Covering a molecule with small reduced density matrices: 9 electrons in 7 orbitals of Cu(NH)(NH₃)₂

Cu(NH)(NH₃)₂, trigonal planar at the metal. Its heavy atoms lie in the yz plane. Bond lengths in Å: N2–H3 1.02. We keep 9 electrons in 7 localized ROHF/def2-SVP orbitals of the doublet, and freeze the other 48. Filled in the mean field: 1 = sp(N2), 2 = σ(N2–H3), 3 = dxy(Cu), 4 = px(N2). Half filled: 5 = pz(N2). Empty: 6 = s(Cu), 7 = σ*(N2–H3).

H = Σ h_pq E_pq + ½ Σ (pq|rs)(E_pq E_rs − δ_qr E_ps), where E_pq = a_p†a_q + b_p†b_q, and a and b annihilate up and down electrons. Our bounds are for this finite model, defined by these rounded integrals, with h_pq = h_qp, (pq|rs) = (qp|rs) = (rs|pq) and all others zero. Repulsion integrals under 4 were replaced by their mean field. All energies are in millihartree.
h11 = −4658, h22 = −4285, h33 = −3661, h44 = −4060, h55 = −4136, h66 = −2332, h77 = −3323, h12 = −220, h13 = 6, h16 = 478, h17 = 110, h23 = −1, h26 = −62, h27 = −751, h34 = −105, h67 = −93
(11|11) = 699, (11|22) = 457, (11|33) = 397, (11|44) = 580, (11|55) = 581, (11|66) = 334, (11|77) = 472, (22|22) = 749, (22|33) = 238, (22|44) = 521, (22|55) = 527, (22|66) = 235, (22|77) = 679, (33|33) = 1023, (33|44) = 313, (33|55) = 348, (33|66) = 398, (33|77) = 246, (44|44) = 599, (44|55) = 544, (44|66) = 289, (44|77) = 504, (55|55) = 608, (55|66) = 295, (55|77) = 510, (66|66) = 298, (66|77) = 239, (77|77) = 674
(12|12) = 16, (13|13) = 5, (14|14) = 97, (15|15) = 88, (16|16) = 45, (17|17) = 36, (24|24) = 42, (25|25) = 44, (27|27) = 170, (34|34) = 4, (36|36) = 7, (45|45) = 29, (46|46) = 11, (47|47) = 24, (56|56) = 9, (57|57) = 26, (67|67) = 6
(11|12) = −7, (11|16) = −115, (11|17) = −61, (11|26) = 13, (11|27) = 135, (11|34) = 20, (11|67) = 36, (22|12) = 38, (22|16) = −66, (22|17) = 50, (22|26) = 25, (22|27) = 51, (22|34) = 7, (22|67) = 15, (33|12) = −23, (33|16) = 8, (33|17) = −48, (33|26) = −14, (33|27) = 48, (33|34) = −26, (33|67) = 12, (44|12) = 28, (44|16) = −88, (44|26) = 12, (44|27) = 130, (44|34) = 15, (44|67) = 21, (55|12) = 29, (55|16) = −89, (55|26) = 12, (55|27) = 133, (55|34) = 10, (55|67) = 22, (66|12) = −8, (66|16) = −16, (66|17) = −27, (66|27) = 46, (66|67) = 11, (77|12) = 24, (77|16) = −75, (77|17) = 37, (77|26) = 23, (77|27) = 34, (77|34) = 8, (77|67) = 19
(12|17) = 19, (12|27) = 23, (13|14) = 12, (14|24) = 35, (14|46) = −12, (14|47) = 20, (15|25) = 37, (15|56) = −16, (15|57) = 22, (16|17) = 13, (16|26) = −8, (16|27) = −35, (16|34) = −4, (16|67) = −13, (17|27) = −12, (17|67) = −9, (24|47) = 25, (25|56) = −4, (25|57) = 27, (26|27) = 4, (27|34) = 4, (27|67) = 15, (46|47) = −4, (56|57) = −4

We want to raise a lower bound on the energy E of the lowest doublet by treating small clusters of orbitals exactly. Which clusters should they be, and how much does it matter that they agree where they overlap? The variational 2-RDM (two-electron reduced density matrix) lower bound, or bootstrap, is a semidefinite program. Its unknowns are the one- and two-body moments (expectation values), and it minimizes ⟨H⟩ under conditions that the true state meets. The moments that it finds, the minimizer, need not be those of any state. They can be taken real, and averaged over spin rotations and the changes of orbitals' signs that leave H unchanged. For an open shell, averaging over rotations makes the program smaller but the bound weaker. We start with the sum rules ⟨N⟩ = 9, ⟨E_pq N⟩ = 9⟨E_pq⟩ and ⟨S²⟩ = ¾, and with ⟨O†O⟩ ≥ 0 for every O that removes two electrons (the P condition), adds two (Q) or moves one (G). At each step we try several further conditions, and keep the cheapest that gains at least three quarters as much as the best.

For orbital 1, say, α1 = a1†a1, β1 = b1†b1, α1′ = 1 − α1, n1 = E11, m1 = 2 − n1, q1 = n1 − 1, S1 is its spin, and z1, s1 and d1 project on zero, single and double occupation. A configuration lists the number of electrons in each orbital. The upper bound comes from a truncated configuration-interaction (CI) trial state, here CISD (up to two electrons moved from 2222100), at −20882.132. Its main configurations, with their weights rounded down, are 2222100 98.6%, 2022102 0.84%, 2122101 0.15%, 1122111 0.10%, 1222110 0.06%, 0222120 0.05%. We build several such states with the help of full CI, which is affordable here, and pick one with a small error. Full CI also guides the search, by showing how much is left to gain. Numbers are computed in floating point unless they are called proved. Proved bounds are rounded outwards. Unproved energies and gains can be off by 1 in their last digit, as we round them so that they add up. Working uses the printed numbers, an expectation value given without working uses the unrounded moments, and a 0 may be a small number rounded.

Step 1. P, Q and G give −20886.961, which leaves a gap of 4.829. We show a few of the moments, rounded, in units of 10⁻⁴. We mostly pick ones that differ a lot from the trial state's, or that a test below depends on.
moment | meaning | trial state | minimizer
d7 | σ*(N2–H3) doubly occupied | 94 | 115
q5 | excess electrons in pz(N2) | 0 | 48
s5 | pz(N2) singly occupied | 10000 | 9948
z2 | σ(N2–H3) empty | 85 | 101
S2·S5 | spin correlation of σ(N2–H3) and pz(N2) | −6 | 19
E72 | an electron from σ(N2–H3) to σ*(N2–H3) | −55 | −66
E52E75 | electrons from σ(N2–H3) to pz(N2) and from pz(N2) to σ*(N2–H3) | −486 | −761
Against the trial state, the minimizer changes the terms of H that move no electrons by +4.78. Among the others, it saves most on moving an electron from σ(N2–H3) to σ*(N2–H3) (−1.71), then a pair from σ(N2–H3) to σ*(N2–H3) (−1.56), then a pair from sp(N2) to s(Cu) (−1.37).

Erdahl's T1 condition is ⟨O†O + OO†⟩ ≥ 0 for any sum O of products of three annihilators. The three-body terms cancel. T2 is like T1, but for products of a creator followed by two annihilators. The negative eigenvalues of the whole T1 matrix, over spin orbitals, add up to −595 in those units, with most weight on products of the orbitals 257 (19%), 156 (11%), 256 (6%) and 127 (6%). Those of T2 add up to −3151, led by 7†57 (5%), 5†27 (4%), 7†27 (4%) and 2†25 (4%).

To find the numbered tests, we scan thousands of simple inequalities at the minimizer, and pick a few that it breaks, favouring short ones with a large estimated gain.

(1) This tests the amplitude for moving an electron from σ(N2–H3) to σ*(N2–H3) with the T2 operators u = b7†a2a7 and v = b5†a5a7, writing (u,v) for ⟨u†v + vu†⟩.
(u,u) = ⟨α2α7β7′ + α2′α7′β7⟩ = ⟨α7 − α2′α7 + α2′β7 − α7β7⟩ = 118 − 111 + 108 − 115 = 0
(v,v) = ⟨α5β5′α7 + α5′β5α7′⟩ = ⟨β5 − α5β5 + α5α7 − β5α7⟩ = 5024 − 50 + 68 − 63 = 4979
(u,v) = ⟨−a5†b7†b5a2⟩ = 265
For O = 20u − v, (O,O) = 400(0) + 4979 − 40(265) = −5621, which is impossible. The trial state gives 3191.

(2) The spin of pz(N2) can couple to σ(N2–H3) only while that holds one electron, and S2·S5 is −¾ in a singlet and ¼ in a triplet. So S2·S5 ≤ ¼ s2.
⟨¼ s2 − S2·S5⟩ = ¼(21) − 19 = −13.75, which is impossible. The trial state gives 13.7.

We can ask that a few orbitals have a positive reduced density matrix, with only the electron numbers and spins that the other orbitals can complete. Its higher moments are new unknowns, shared with any other condition on those orbitals.
A condition's cost is its number of Lagrange multipliers: one for an equation or inequality, and r(r + 1)/2 for each spin block with r rows, which makes 3724 for P, Q and G. Its least eigenvalue is that of its matrix at the current minimizer, in the moments' units, with a row for each distinct product of operators. Its gain is the rise in the bound when we add it and solve again. A density matrix has a row for each allowed state. Higher moments are chosen to make the least eigenvalue as large as possible, even where kept conditions share them.
We rank the small sets of orbitals by an estimate of their gain, and try the leading ones and a few others.
condition | cost | least eigenvalue | gain
density matrix of {2,5} | 15 | −6.9 | 0.068
density matrix of {1,5,6} | 104 | −1.1 | 0.317
density matrix of {1,5,7} | 104 | −1.9 | 0.105
density matrix of {2,5,7} | 104 | −5.1 | 1.449
density matrix of {2,6,7} | 104 | −2.4 | 0.425
We keep the density matrix of {2,5,7}, and the gap falls to 3.380.

T2′ extends T2 by letting each of its two squares add its own single annihilators, on any of the same orbitals, to O. Braces limit O to some orbitals. Doublet or quartet limits O to that spin. Three-positivity is ⟨O†O⟩ ≥ 0 for every O with terms of degree one and three, with the three-body moments as new unknowns.
How much of that density matrix was needed? Each of these follows from it, and is tried in its place.
condition | cost | least eigenvalue | gain | part of its gain
T1 on {2,5,7} | 37 | −48 | 0.558 | 39%
quartet T2 on {2,5,7} | 45 | −14 | 0.527 | 36%
density matrices of {2,5}, {2,7} and {5,7} | 45 | −6.9 | 0.077 | 5%
T2′ on {2,5,7} | 606 | −61 | 1.246 | 86%
T1 on {2,5,7} plus T2′ on {2,5,7} | 643 | – | 1.246 | 86%
three-positivity on {2,5,7} | 1094 | −38 | 1.446 | over 99%

Step 2.
moment | meaning | trial state | minimizer
q5 | excess electrons in pz(N2) | 0 | 65
s5 | pz(N2) singly occupied | 10000 | 9933
m1n6 | holes in sp(N2) times electrons in s(Cu) | 42 | 114
S1·S5 | spin correlation of sp(N2) and pz(N2) | −3 | −14
E71 | an electron from sp(N2) to σ*(N2–H3) | −4 | −81

(3) X = α1′ + β5 − α6 takes integer values, so X(X − 1) ≥ 0.
⟨½X(X − 1)⟩ = ⟨α6 + α1′β5 − α1′α6 − β5α6⟩ = 36 + 12 − 31 − 22 = −5, which is impossible. The trial state gives 3.6.

An independent density matrix keeps its higher moments to itself, which matters only if it has two or more orbitals in common with another.
condition | cost | least eigenvalue | gain if independent | gain
density matrix of {1,2,7} | 104 | −0.71 | 0.212 | 0.347
density matrix of {1,5,6} | 104 | −0.93 | – | 0.230
density matrix of {2,6,7} | 104 | −2.2 | 0.465 | 0.500
density matrix of {3,4,6} | 104 | −0.01 | – | 0.000
We keep the density matrix of {2,6,7}, and the gap falls to 2.880.

Step 3. The unit is now 10⁻⁵.
moment | meaning | trial state | minimizer
d6 | s(Cu) doubly occupied | 74 | 264
q5 | excess electrons in pz(N2) | 0 | 506
s5 | pz(N2) singly occupied | 100000 | 99464
z1 | sp(N2) empty | 87 | 209
E71 | an electron from sp(N2) to σ*(N2–H3) | −42 | −753

The negative eigenvalues of T1 add up to −2704, led by 156 (21%), 167 (15%), 257 (9%) and 177 (6%). Those of T2 add up to −15305, led by 1†15 (6%), 5†16 (6%), 7†57 (4%) and 7†16 (4%).

(4) X = α1′ + β5 + β6 − β1′ − α6 takes integer values, so X(X − 1) ≥ 0.
⟨½X(X − 1)⟩ = ⟨β1′ + α6 − α1′β1′ + α1′β5 − β1′β5 − α1′α6 + β1′α6 + α1′β6 − β1′β6 − β5α6 + β5β6 − α6β6⟩ = 311 + 328 − 209 + 111 − 206 − 279 + 233 + 233 − 279 − 208 + 163 − 264 = −66, which is impossible. The trial state gives 78.

condition | cost | least eigenvalue | gain if independent | gain
density matrix of {1,2,6} | 104 | −4.7 | 0.094 | 0.112
density matrix of {1,2,7} | 104 | −4.5 | 0.086 | 0.150
density matrix of {1,5,6} | 104 | −10 | – | 0.241
density matrix of {3,5,7} | 104 | 0 | 0.000 | 0.000
We keep the density matrix of {1,5,6}, and the gap falls to 2.639.

Step 4. The unit is now 10⁻⁴.
moment | meaning | trial state | minimizer
m4 | holes in px(N2) | 8 | 56
q5 | excess electrons in pz(N2) | 0 | 42
s5 | pz(N2) singly occupied | 10000 | 9955
E71 | an electron from sp(N2) to σ*(N2–H3) | −4 | −118
E61² | a pair from sp(N2) to s(Cu) | −462 | −699
Against the trial state, the minimizer changes the terms of H that move no electrons by +3.62. Among the others, it saves most on moving an electron from sp(N2) to σ*(N2–H3) (−1.71), then a pair from sp(N2) to s(Cu) (−1.07), then two electrons from sp(N2) and σ(N2–H3) to s(Cu) and σ*(N2–H3) (−0.96).

condition | cost | least eigenvalue | gain if independent | gain
density matrix of {1,2,3} | 104 | 0 | – | 0.000
density matrix of {1,2,6} | 104 | −0.43 | 0.060 | 0.157
density matrix of {1,2,7} | 104 | −0.62 | 0.120 | 0.200
density matrix of {1,5,7} | 104 | −0.74 | 0.017 | 0.036
The last addition has raised the gain of the density matrix of {1,2,6} from 0.112 to 0.157. We keep the density matrix of {1,2,7}, and the gap falls to 2.439.

Step 5.
moment | meaning | trial state | minimizer
m4 | holes in px(N2) | 8 | 58
q5 | excess electrons in pz(N2) | 0 | 43
s5 | pz(N2) singly occupied | 10000 | 9952
E71 | an electron from sp(N2) to σ*(N2–H3) | −4 | −92
E61² | a pair from sp(N2) to s(Cu) | −462 | −675

The negative eigenvalues of T1 add up to −273, led by 156 (16%), 167 (13%), 257 (10%) and 267 (8%). Those of T2 add up to −1410, led by 1†15 (5%), 5†16 (5%), 7†57 (4%) and 1†17 (3%).

condition | cost | least eigenvalue | gain if independent | gain
density matrix of {1,2,6} | 104 | −0.32 | 0.055 | 0.189
density matrix of {1,3,6} | 104 | 0 | 0.000 | 0.001
density matrix of {1,5,7} | 104 | −0.47 | 0.014 | 0.034
density matrix of {2,4,7} | 104 | −0.40 | 0.062 | 0.093
We keep the density matrix of {1,2,6}, and the gap falls to 2.250.

These five additions cost 520. Leaving out each addition in turn would lose 1.440, 0.306, 0.356, 0.232 and 0.189. For comparison, P, Q and G would leave 1.750 with the density matrices of all triples at a cost of 3640, or 1.967 with all of T1 at a cost of 6958, or 0.125 with all of T2′ at a cost of 74781.

For the member of the multiplet with Sz = S, which S₊ annihilates, instead of the average over rotations, P, Q and G alone would cost 10675 and leave an energy gap of 1.645.

For the conditions that we kept, the Lagrange multipliers write H as a constant plus terms with nonnegative expectation values (a sum-of-squares certificate, too long to print). Rounding them and the trial state, checking in exact arithmetic and rounding the result outwards proves −20884.383 ≤ E ≤ −20882.131.
Evaluating the certificate in the trial state shows where the remaining gap is, rounded so as to add up: 0.100 in P, 0.710 in Q, 0.776 in G, 0.085 in the density matrix of {2,5,7}, 0.132 in the density matrix of {2,6,7}, 0.062 in the density matrix of {1,5,6}, 0.201 in the density matrix of {1,2,7} and 0.184 in the density matrix of {1,2,6}. Full CI gives −20882.210, so 0.078 of the gap is the trial state's own error.